Seven quantum particles joined as a network of 13 bonds: bounds from springs

Seven distinguishable particles of mass 1 move in the three-dimensional continuum at zero total momentum. They are bonded along 14, 15, 17, 24, 26, 27, 34, 35, 36, 46, 47, 56, 57, and H = Σpᵢ²/2mᵢ + Σ_bonds v(r), with ħ = 1. Bound the ground-state energy E for v = ln r and v = r.

Bounds are rounded outwards (lower ones down, upper ones up), and the constants in their formulas in the safe direction. Percentages come from the printed numbers.

If the kinetic energy is at least Σap², with each p conjugate to its bond, then E is at least the sum of the lowest levels e(a) of ap² + v. The naive split divides each particle's 1/2m equally among its bonds. Any springs kr²/2 on the bonds give a split that wastes nothing: if their ground state has ⟨r²⟩ = (3/2)D on a bond, then a = kD²/2 and p = Σₗ⟨rₗ·r⟩pₗ/⟨r²⟩ (optimized Hall–Post). In the tables D, a and e are rounded down in turn, and sums count each bond of a row. For k = 1 the normal modes' z = ω² solve (z² − 7z + 11)(z² − 8z + 14)(z² − 11z + 29) = 0, and are 2.38, 2.59, 4.38, 4.62, 5.41, 6.62, so Σω = ΣD ≈ 12.29.
bonds | naive a | D | a
14, 34 | 1/6 + 1/10 = 4/15 | 0.951171 | 0.452363
15, 35 | 1/6 + 1/8 = 7/24 | 0.978405 | 0.478638
17, 36 | 1/6 + 1/8 = 7/24 | 0.960557 | 0.461334
24 | 1/6 + 1/10 = 4/15 | 0.931357 | 0.433712
26, 27 | 1/6 + 1/8 = 7/24 | 0.982604 | 0.482755
46, 47 | 1/10 + 1/8 = 9/40 | 0.877878 | 0.385334
56, 57 | 1/8 + 1/8 = 1/4 | 0.930241 | 0.432674

For v = ln r, scaling gives e(a) ≥ 1.04433 + (ln a)/2. The best springs obey k ∝ 1/D, solved by iteration (0.06 s) and rounded.
bond | naive e | e at k = 1 | tuned k | D | a | e
14 (×2) | 0.3834 | 0.64769 | 0.91 | 0.99519 | 0.45063 | 0.64577
15 (×2) | 0.4282 | 0.67592 | 0.87 | 1.03706 | 0.46783 | 0.66450
17 (×2) | 0.4282 | 0.65751 | 0.89 | 1.01086 | 0.45471 | 0.65028
24 | 0.3834 | 0.62664 | 0.93 | 0.97148 | 0.43885 | 0.63253
26 (×2) | 0.4282 | 0.68020 | 0.87 | 1.03652 | 0.46735 | 0.66399
46 (×2) | 0.2985 | 0.56750 | 1 | 0.90264 | 0.40737 | 0.59531
56 (×2) | 0.3511 | 0.62544 | 0.93 | 0.97199 | 0.43931 | 0.63305
Summing over bonds gives E ≥ 5.0186 (naive), 8.33516 (k = 1) and 8.33833 (tuned k). Parabolas α + 0.545 kr²/2 that touch v lie above it, so envelope theory gives Σα + (3/2)Σω ≤ −1.9564 + 17.6030 × √0.545, and E ≤ 11.0389. A Gaussian with variances sD has ⟨H⟩ ≤ 4.4008/s + 6.5 ln s + 4.6757, so E ≤ 8.6406 at s = 0.677. Write it as exp(−ρ²/4s). Any function of this hyperradius ρ sees at most −0.97796∇² + 13 ln ρ − 13.743 in 18 dimensions, the operator that reproduces those terms, so E ≤ 8.5817.
Thus 8.33833 ≤ E ≤ 8.5817. Relative to ⟨T⟩ = 6.5, the three splits fall short by 55%, 3.8% and 3.7%, and the envelope misses by 38%. Tuning the springs closes 1% of the gap left at k = 1.

For v = r, scaling gives e(a) ≥ 2.3381 a^(1/3). The best springs obey k ∝ 1/√D, solved by iteration (0.06 s) and rounded.
bond | naive e | e at k = 1 | tuned k | D | a | e
14 (×2) | 1.504 | 1.79483 | 0.96 | 0.970140 | 0.451762 | 1.79404
15 (×2) | 1.550 | 1.82893 | 0.94 | 1.003824 | 0.473601 | 1.82249
17 (×2) | 1.550 | 1.80662 | 0.95 | 0.982351 | 0.458381 | 1.80276
24 | 1.504 | 1.76982 | 0.97 | 0.948553 | 0.436380 | 1.77344
26 (×2) | 1.550 | 1.83416 | 0.94 | 1.006081 | 0.475733 | 1.82522
46 (×2) | 1.422 | 1.70140 | 1 | 0.888699 | 0.394892 | 1.71536
56 (×2) | 1.472 | 1.76841 | 0.97 | 0.948169 | 0.436026 | 1.77296
Summing over bonds gives E ≥ 19.600 (naive), 23.23852 (k = 1) and 23.23910 (tuned k). Parabolas α + 0.825 kr²/2 that touch v lie above it, so envelope theory gives Σα + (3/2)Σω ≤ 8.205 + 18.068 × √0.825, and E ≤ 24.617. A Gaussian with variances sD has ⟨H⟩ ≤ 4.51677/s + 20.3763 √s, so E ≤ 23.306 at s = 0.581. Functions of its hyperradius see at most −1.00373∇² + 4.86988 ρ in 18 dimensions, so E ≤ 23.292.
Thus 23.23910 ≤ E ≤ 23.292. Relative to the best upper bound, the three splits fall short by 16%, 0.23% and 0.23%, and the envelope misses by 5.7%. Tuning the springs closes 1% of the gap left at k = 1.